The order of the levels of a sum of two powers

In the continuum in three dimensions, H = −∇² + V(r) (ħ = 1, mass ½), with V(r) = r^(3/2) + 4r. A level's label starts with its number of radial nodes plus one. In what order do the lowest levels come, and how short a proof does each step have?

Bounds are rounded outwards (lower ones down, upper ones up), and each staircase's heights away from the curve that it bounds, sometimes with an extra margin. Gaps between levels come from the printed numbers.

At a fixed energy ε, the reduced radial function obeys w″ = Qw, with Q = ℓ(ℓ + 1)/r² + (V − ε). By Sturm's theorem its zeros count the sector's levels below ε, and raising Q can only remove zeros. So a staircase above Q can prove that one level is below ε, and a staircase below Q that the next is above. The table lists consecutive levels from a validated integration, with the running number of states, not counting spin. It then gives the uncertified kinetic energy, the gap to the next level, between the middles of their intervals and relative to the lower one's kinetic energy, a separating ε, and the fewest steps found for the two staircases, with at most 60 each and round radii.

level | E between | states | ⟨T⟩ | gap | ε | steps
1s | 6.851 and 6.852 | 1 | 2.43 | 132% | 8 | 6 + 2
1p | 10.059 and 10.060 | 4 | 3.60 | 67% | 11.3 | 8 + 7
2s | 12.484 and 12.485 | 5 | 4.49 | 9.6% | 12.7 | 53 + 27
1d | 12.915 and 12.916 | 10 | 4.64 | 47% | 14 | 9 + 8
2p | 15.102 and 15.103 | 13 | 5.46 | 8.3% | 15.4 | 44 + 36
1f | 15.554 and 15.555 | 20 | 5.61 | 31% | 16.4 | 10 + 11
3s | 17.292 and 17.293 | 21 | 6.27 | 4.7% | – | none found
2d | 17.589 and 17.590 | 26 | 6.37 | 7.0% | 17.9 | 41 + 38
1g | 18.038 and 18.039 | 35 | 6.53 | – | – | –

Three of these pairs of staircases are written out below. On a step of height ±k², let a be k times its length. Then y = w′/w becomes k(y + k tanh a)/(k + y tanh a) for +k², and k(y − k tan a)/(k + y tan a) for −k². w starts at zero, and the last step adds a zero if it's entered with y < −k. A wall is an infinitely high step, which starts w at zero or ends the count. Each row gives the radius where a step ends, its height (proved in interval arithmetic), a, the new y and the zeros so far. The proof itself uses unrounded a and y.

For 1p < 11.3, Q = 2/r² − 11.3 + 4r + r^(3/2), and a staircase above Q must give at least one zero:
r | height | a | y | zeros
0.245 | wall | – | ∞ | 0
0.45 | 23.13 | 0.9859 | 6.365 | 0
0.65 | 0.68 | 0.1649 | 2.874 | 0
1.3 | −3.43 | 1.204 | −0.3860 | 0
1.6 | −2.09 | 0.4337 | −1.204 | 0
1.95 | −0.25 | 0.1750 | −2.252 | 0
2.65 | 3.9 | 1.382 | 99.77 | 1
∞ | wall | – | – | 1

For 2s > 11.3, Q = −11.3 + 4r + r^(3/2), and a staircase below Q must give at most one zero:
r | height | a | y | zeros
0.39 | −11.4 | 1.317 | 0.8766 | 0
1.2 | −9.5 | 2.497 | 4.065 | 1
1.5 | −5.2 | 0.6841 | 0.8989 | 1
1.75 | −3.5 | 0.4677 | −0.03704 | 1
2.05 | −2 | 0.4243 | −0.6839 | 1
2.45 | −0.2 | 0.1789 | −1.057 | 1
∞ | 2.3 | – | k ≈ 1.517 | 1

For 1d < 14, Q = 6/r² − 14 + 4r + r^(3/2), and a staircase above Q must give at least one zero:
r | height | a | y | zeros
0.5 | wall | – | ∞ | 0
0.79 | 12.36 | 1.020 | 4.568 | 0
1.05 | −0.52 | 0.1875 | 2.012 | 0
1.6 | −3.23 | 0.9885 | −0.2654 | 0
1.85 | −2.33 | 0.3816 | −0.9438 | 0
2.1 | −1.19 | 0.2727 | −1.648 | 0
2.5 | 0.92 | 0.3837 | −3.490 | 0
3.5 | 7.04 | 2.653 | 2.854 | 1
∞ | wall | – | – | 1

For 2p > 14, Q = 2/r² − 14 + 4r + r^(3/2), and a staircase below Q must give at most one zero:
r | height | a | y | zeros
0.31 | 8.22 | 0.8888 | 4.034 | 0
0.5 | −3.65 | 0.3630 | 1.836 | 0
1.6 | −7.08 | 2.927 | 2.844 | 1
1.9 | −4.8 | 0.6573 | 0.5760 | 1
2.15 | −3.23 | 0.4493 | −0.2517 | 1
2.4 | −1.82 | 0.3373 | −0.7755 | 1
2.8 | −0.34 | 0.2332 | −1.336 | 1
∞ | 2.14 | – | k ≈ 1.463 | 1

For 1f < 16.4, Q = 12/r² − 16.4 + 4r + r^(3/2), and a staircase above Q must give at least one zero:
r | height | a | y | zeros
0.64 | wall | – | ∞ | 0
0.93 | 15.97 | 1.159 | 4.869 | 0
1.15 | 2.1 | 0.3188 | 2.611 | 0
1.35 | −1.49 | 0.2441 | 1.505 | 0
1.9 | −2.84 | 0.9269 | −0.3380 | 0
2.15 | −2.05 | 0.3579 | −0.9582 | 0
2.45 | −0.76 | 0.2615 | −1.688 | 0
2.85 | 1.29 | 0.4543 | −3.278 | 0
3.9 | 7.7 | 2.914 | 2.979 | 1
∞ | wall | – | – | 1

For 3s > 16.4, Q = −16.4 + 4r + r^(3/2), and a staircase below Q must give at most two zeros:
r | height | a | y | zeros
0.33 | −16.5 | 1.340 | 0.9525 | 0
0.95 | −14.9 | 2.393 | 5.885 | 1
1.2 | −11.7 | 0.8551 | 0.6549 | 1
1.9 | −10.3 | 2.247 | 6.249 | 2
2.15 | −6.2 | 0.6225 | 1.593 | 2
2.35 | −4.7 | 0.4336 | 0.4396 | 2
2.5 | −3.4 | 0.2766 | −0.07846 | 2
2.7 | −2.5 | 0.3162 | −0.6057 | 2
2.9 | −1.2 | 0.2191 | −0.9688 | 2
3.2 | 0.1 | 0.09487 | −1.322 | 2
∞ | 2.1 | – | k ≈ 1.449 | 2